A particle in a wavy disc with the harmonics 1 and 3

A hard wall follows (ρ cos t, ρ sin t), with ρ = 1 + 0.2 cos t − 0.1 cos 3t. Bound the lowest eigenvalue λ of the continuum −∇² inside.

Bounds, including those on the sums u and v, are rounded outwards (lower ones down, upper ones up). Percentages come from the printed bounds.

The area is 1.025π, so Faber–Krahn gives λ ≥ 5.642. In polar coordinates, these two sums solve −∇²ψ = k²ψ exactly, for k = 2.39 and 2.44:

u = J₀(2.39r) + 0.47 J₁(2.39r) cos θ + 0.11 J₂(2.39r) cos 2θ − 0.75 J₃(2.39r) cos 3θ + 0.69 J₄(2.39r) cos 4θ − 1.3 J₅(2.39r) cos 5θ
v = J₀(2.44r) + 0.54 J₁(2.44r) cos θ + 0.08 J₂(2.44r) cos 2θ − 0.69 J₃(2.44r) cos 3θ + 0.58 J₄(2.44r) cos 4θ − 1.1 J₅(2.44r) cos 5θ

Along the part of the wall that symmetry doesn't repeat, with each term rounded to four decimals and left out if that gives zero:

t | r | u on the wall | v on the wall
0° | 1.100 | −0.1103 + 0.2174 + 0.0509 − 0.1805 + 0.0601 − 0.0317 = 0.0059 | −0.1353 + 0.2411 + 0.0374 − 0.1732 + 0.0540 − 0.0294 = −0.0054
15° | 1.122 | −0.1348 + 0.2029 + 0.0446 − 0.1330 + 0.0321 − 0.0090 = 0.0028 | −0.1594 + 0.2240 + 0.0328 − 0.1275 + 0.0288 − 0.0083 = −0.0096
30° | 1.173 | −0.1867 + 0.1662 + 0.0263 − 0.0370 + 0.0363 = 0.0051 | −0.2100 + 0.1817 + 0.0193 − 0.0332 + 0.0336 = −0.0086
45° | 1.212 | −0.2232 + 0.1251 + 0.1541 − 0.0819 + 0.0341 = 0.0082 | −0.2453 + 0.1354 + 0.1471 − 0.0733 + 0.0315 = −0.0046
60° | 1.200 | −0.2121 + 0.0909 − 0.0265 + 0.2139 − 0.0397 − 0.0231 = 0.0034 | −0.2347 + 0.0987 − 0.0194 + 0.2044 − 0.0356 − 0.0214 = −0.0080
75° | 1.122 | −0.1348 + 0.0544 − 0.0446 + 0.1330 + 0.0321 − 0.0334 = 0.0067 | −0.1594 + 0.0600 − 0.0328 + 0.1275 + 0.0288 − 0.0310 = −0.0069
90° | 1.000 | 0.0077 − 0.0472 + 0.0437 = 0.0042 | −0.0181 − 0.0350 + 0.0394 = −0.0137
105° | 0.878 | 0.1681 − 0.0692 − 0.0356 − 0.0768 + 0.0139 + 0.0110 = 0.0114 | 0.1433 − 0.0788 − 0.0265 − 0.0743 + 0.0126 + 0.0103 = −0.0134
120° | 0.800 | 0.2748 − 0.1365 − 0.0183 − 0.0864 − 0.0100 + 0.0037 = 0.0273 | 0.2516 − 0.1564 − 0.0137 − 0.0838 − 0.0090 + 0.0035 = −0.0078
135° | 0.788 | 0.2917 − 0.1933 − 0.0588 − 0.0189 − 0.0049 = 0.0158 | 0.2688 − 0.2217 − 0.0570 − 0.0171 − 0.0046 = −0.0316
150° | 0.827 | 0.2377 − 0.2353 + 0.0191 − 0.0112 − 0.0075 = 0.0028 | 0.2139 − 0.2692 + 0.0143 − 0.0102 − 0.0070 = −0.0582
165° | 0.878 | 0.1681 − 0.2581 + 0.0356 + 0.0768 + 0.0139 + 0.0030 = 0.0393 | 0.1433 − 0.2940 + 0.0265 + 0.0743 + 0.0126 + 0.0027 = −0.0346
180° | 0.900 | 0.1378 − 0.2644 + 0.0424 + 0.1154 + 0.0304 + 0.0128 = 0.0744 | 0.1126 − 0.3005 + 0.0315 + 0.1115 + 0.0275 + 0.0119 = −0.0055

A fine grid with a bound on the second derivative proves u ≥ 0.0021 and v ≤ −0.0045 on the whole wall. As v(0) = 1, a nodal domain of v lies inside, so λ ≤ 2.44² = 5.9536. If u were negative somewhere inside, that nodal domain would have the level 2.39², and so by Faber–Krahn an area of at least 1.012π. For r ≤ 0.15, |Jₘ(x)| ≤ (x/2)ᵐ/m! gives u ≥ J₀(0.3585) − 0.087 > 0. The remaining area 1.0025π is too small. So u is positive, and by Barta λ ≥ 2.39² = 5.7121. Linear programs for the coefficients, which must leave a margin for the gaps in the grid, give:

highest order | lower | upper | gap/upper | time
0 | 3.91 | 9.39 | 58% | 0.2 s
1 | 4.72 | 6.91 | 32% | 0.4 s
2 | 4.73 | 6.88 | 31% | 0.4 s
4 | 5.64 | 6.01 | 6.2% | 0.5 s
7 | 5.75 | 5.89 | 2.4% | 0.8 s
11 | 5.803 | 5.833 | 0.51% | 1.1 s
17 | 5.8149 | 5.8208 | 0.10% | 1.6 s

The best lower bound, 5.8149, beats Faber–Krahn by 3.1%.